Handy–Bessis bounds for the double well x⁸ + 2x⁶ − 2x⁴ − 2x²

A particle on the whole line has H = ½p² + V, with V = x⁸ + 2x⁶ − 2x⁴ − 2x² and ħ = m = 1. V has local minima of −1.47 at x ≈ ±0.863; a local maximum of 0 at x = 0. Bound the lowest level, E₀.

Bounds, including derived ones, are rounded outwards (lower ones down, upper ones up). Widths come from the printed numbers.

The lowest state has no node, so μₜ = ∫xᵗψ dx are the moments of a positive measure. For a test function h, (H − E)h = R with
  R = −0.5h″ + (x⁸ + 2x⁶ − 2x⁴ − 2x² − E)h.
At E = E₀, ∫Rψ dx = 0. Taking h = xᵗ for even t gives
  μₜ₊₈ + 2μₜ₊₆ − 2μₜ₊₄ − 2μₜ₊₂ − Eμₜ − 0.5t(t − 1)μₜ₋₂ = 0
With μ₀ = 1, in terms of E, μ₂, μ₄ and μ₆,
  μ₈ = E + 2μ₂ + 2μ₄ − 2μ₆
  μ₁₀ = 1 − 2E − 4μ₂ + Eμ₂ − 2μ₄ + 6μ₆
  μ₁₂ = −2 + 6E + 18μ₂ − 2Eμ₂ + 8μ₄ + Eμ₄ − 14μ₆
  μ₁₄ = 6 − 14E − 40μ₂ + 6Eμ₂ − μ₄ − 2Eμ₄ + 36μ₆ + Eμ₆
  μ₁₆ = −14 + 36E + E² + 108μ₂ − 12Eμ₂ + 14μ₄ + 8Eμ₄ − 60μ₆ − 4Eμ₆

Their Hankel matrix must be positive. For instance,
  μ₄μ₈ − μ₆² = Eμ₄ + 2μ₂μ₄ + 2μ₄² − 2μ₄μ₆ − μ₆² ≥ 0
  μ₆μ₁₀ − μ₈² = −E² − 4Eμ₂ − 4Eμ₄ + μ₆ + 2Eμ₆ − 4μ₂² − 8μ₂μ₄ + 4μ₂μ₆ + Eμ₂μ₆ − 4μ₄² + 6μ₄μ₆ + 2μ₆² ≥ 0
Where that fails, some h has R > 0, which the integral above forbids at E₀. At E = −0.2,
  h = x⁶ − 3.6x⁴ + x² + 5.8
  h″ = 30x⁴ − 43.2x² + 2
  R = x¹⁴ − 1.6x¹² − 8.2x¹⁰ + 13x⁸ + 17x⁶ − 29.32x⁴ + 10.2x² + 0.16
R is positive, with minimum 0.16 at x = 0. As h > 0 too, the local energy E + R/h exceeds E, and E₀ > −0.2 (Barta).
At E = 1,
  h = x⁶ − 10x⁴ + 40x² − 43
  h″ = 30x⁴ − 120x² + 80
  R = x¹⁴ − 8x¹² + 18x¹⁰ + 55x⁸ − 147x⁶ + x⁴ + 106x² + 3
R is positive, with minimum 3.0 at x = 0. Here h changes sign at x ≈ ±1.28. Kept only where h < 0, so that hR < 0, the test function is a trial state of energy below E, so E₀ < 1.
The table has the best bounds found as more moments are used, each with an exactly checked h. Diagonalization guides the search for E. The interval's width is relative to the first excitation energy, E₁ − E₀ ≈ 1.50.

moments up to | largest parity block | E₀ | width | seconds
x⁸ | 3 | ≥ −1.48 | — | 0.03
x¹⁰ | 3 | ≥ −1.48 | — | 0.03
x¹² | 4 | ≥ −1.15 | — | 0.03
x¹⁴ | 4 | [−0.08, 0.84] | 0.61 | 0.02
x¹⁶ | 5 | [−0.08, 0.31] | 0.26 | 0.03
x²⁰ | 6 | [0.098, 0.20] | 0.068 | 0.03
x²⁴ | 7 | [0.104, 0.1251] | 0.014 | 0.04
x²⁸ | 8 | [0.1212, 0.1250] | 0.0025 | 0.05
x³² | 9 | [0.12165, 0.12223] | 3.9×10⁻⁴ | 0.06
x⁴⁰ | 11 | [0.1220299, 0.122041] | 7.4×10⁻⁶ | 0.09

Any positive factor may multiply both the measure and the test function, which changes the recursion. With moments up to x²⁰, and factors scaled to the diagonalized state's size:

factor | E₀ | width
exp(−0.3x²) | [0.078, 0.157] | 0.053
exp(−x²) | [0.06, 0.134] | 0.049
exp(−2x²) | [0.113, 0.172] | 0.039
exp(−0.2x⁴) | [0.104, 0.131] | 0.018
exp(−0.6x⁴) | [0.1213, 0.1255] | 0.0028
exp(−1.5x⁴) | ≤ 0.20 | —

With the factor exp(−0.6x⁴),
  R = −0.5h″ + 2.4x³h′ + (x⁸ − 0.88x⁶ − 2x⁴ + 1.6x² − E)h
  μₜ₊₈ − 0.88μₜ₊₆ − 2μₜ₊₄ + 0.8(3t + 2)μₜ₊₂ − Eμₜ − 0.5t(t − 1)μₜ₋₂ = 0
At E = 0.113,
  h = x⁸ − 7.6x⁶ + 13.6x⁴ − 6x² + 53
  h′ = 8x⁷ − 45.6x⁵ + 54.4x³ − 12x
  h″ = 56x⁶ − 228x⁴ + 163.2x² − 12
  R = x¹⁶ − 8.48x¹⁴ + 18.288x¹² + 18.032x¹⁰ − 90.633x⁸ + 90.5388x⁶ − 31.9368x⁴ + 3.878x² + 0.011
R is positive, with minimum 0.011 at x = 0. Also h > 0, so E₀ > 0.113.
At E = 0.145,
  h = x⁶ − 2.1x⁴ + 1.1x² − 9.7
  h′ = 6x⁵ − 8.4x³ + 2.2x
  h″ = 30x⁴ − 25.2x² + 2.2
  R = x¹⁴ − 2.98x¹² + 0.948x¹⁰ + 9.532x⁸ − 17.329x⁶ + 11.7445x⁴ − 3.0795x² + 0.3065
R is positive, with minimum 0.035 at x ≈ ±0.472. Here h changes sign at x ≈ ±1.70, so E₀ < 0.145.

moments up to | E₀ with this factor | width | seconds
x⁸ | ≥ −0.42 | — | 0.01
x¹⁰ | [−0.07, 0.46] | 0.35 | 0.02
x¹² | [−0.02, 0.42] | 0.29 | 0.02
x¹⁴ | [−0.02, 0.138] | 0.11 | 0.02
x¹⁶ | [0.115, 0.138] | 0.015 | 0.03
x²⁰ | [0.1213, 0.1255] | 0.0028 | 0.03
x²⁴ | [0.12198, 0.12211] | 8.7×10⁻⁵ | 0.04
x²⁸ | [0.1220314, 0.122051] | 1.3×10⁻⁵ | 0.05
x³² | [0.12203313, 0.1220340] | 5.8×10⁻⁷ | 0.06
x⁴⁰ | [0.12203342, 0.12203344] | 1.3×10⁻⁸ | 0.1

E₀ is concave in the coefficient of x⁴ in V, with slope ⟨x⁴⟩. The same method gives E₀ ≥ 0.0789875 at −2.2 and E₀ ≥ 0.1629452 at −1.8. The chords to E₀ ≤ 0.12203344 at −2 put ⟨x⁴⟩ in [0.204, 0.216], and diagonalization gives 0.210.

Let E* be the lowest level for odd states. With test functions x exp(−0.6x⁴) h,
  R = −0.5h″ + (2.4x³ − x⁻¹)h′ + (x⁸ − 0.88x⁶ − 2x⁴ + 4x² − E)h
  μₜ₊₈ − 0.88μₜ₊₆ − 2μₜ₊₄ + 0.8(3t + 5)μₜ₊₂ − Eμₜ − 0.5t(t + 1)μₜ₋₂ = 0
  μ₈ = E − 4μ₂ + 2μ₄ + 0.88μ₆
  μ₁₀ = (1875 + 550E − 2200μ₂ + 625Eμ₂ − 4400μ₄ + 1734μ₆)/625
  μ₁₂ = (41250 + 43350E − 17150μ₂ + 13750Eμ₂ − 34300μ₄ + 15625Eμ₄ − 146852μ₆)/15625
At E = 1.58,
  h = x⁸ − 6x⁶ + 12.4x⁴ − 15.8x² + 29.7
  h′ = 8x⁷ − 36x⁵ + 49.6x³ − 31.6x
  h″ = 56x⁶ − 180x⁴ + 148.8x² − 31.6
  R = x¹⁶ − 6.88x¹⁴ + 15.68x¹² + 8.488x¹⁰ − 93.176x⁸ + 147.584x⁶ − 92.032x⁴ + 19.764x² + 0.474
R is positive, with minimum 0.20 at x ≈ ±0.804. Also h > 0, so E* > 1.58.
At E = 1.73,
  h = x⁶ − 3x⁴ + 5.4x² − 12.4
  h′ = 6x⁵ − 12x³ + 10.8x
  h″ = 30x⁴ − 36x² + 10.8
  R = x¹⁴ − 3.88x¹² + 6.04x¹⁰ + 7.248x⁸ − 42.418x⁶ + 56.51x⁴ − 28.942x² + 5.252
R is positive, with minimum 0.18 at x ≈ ±0.682. Here h changes sign at x ≈ ±1.64, so E* < 1.73.
Moments up to x⁴⁰ put E* in [1.62162248, 1.62162251], and E* − E₀ in [1.49958904, 1.49958909].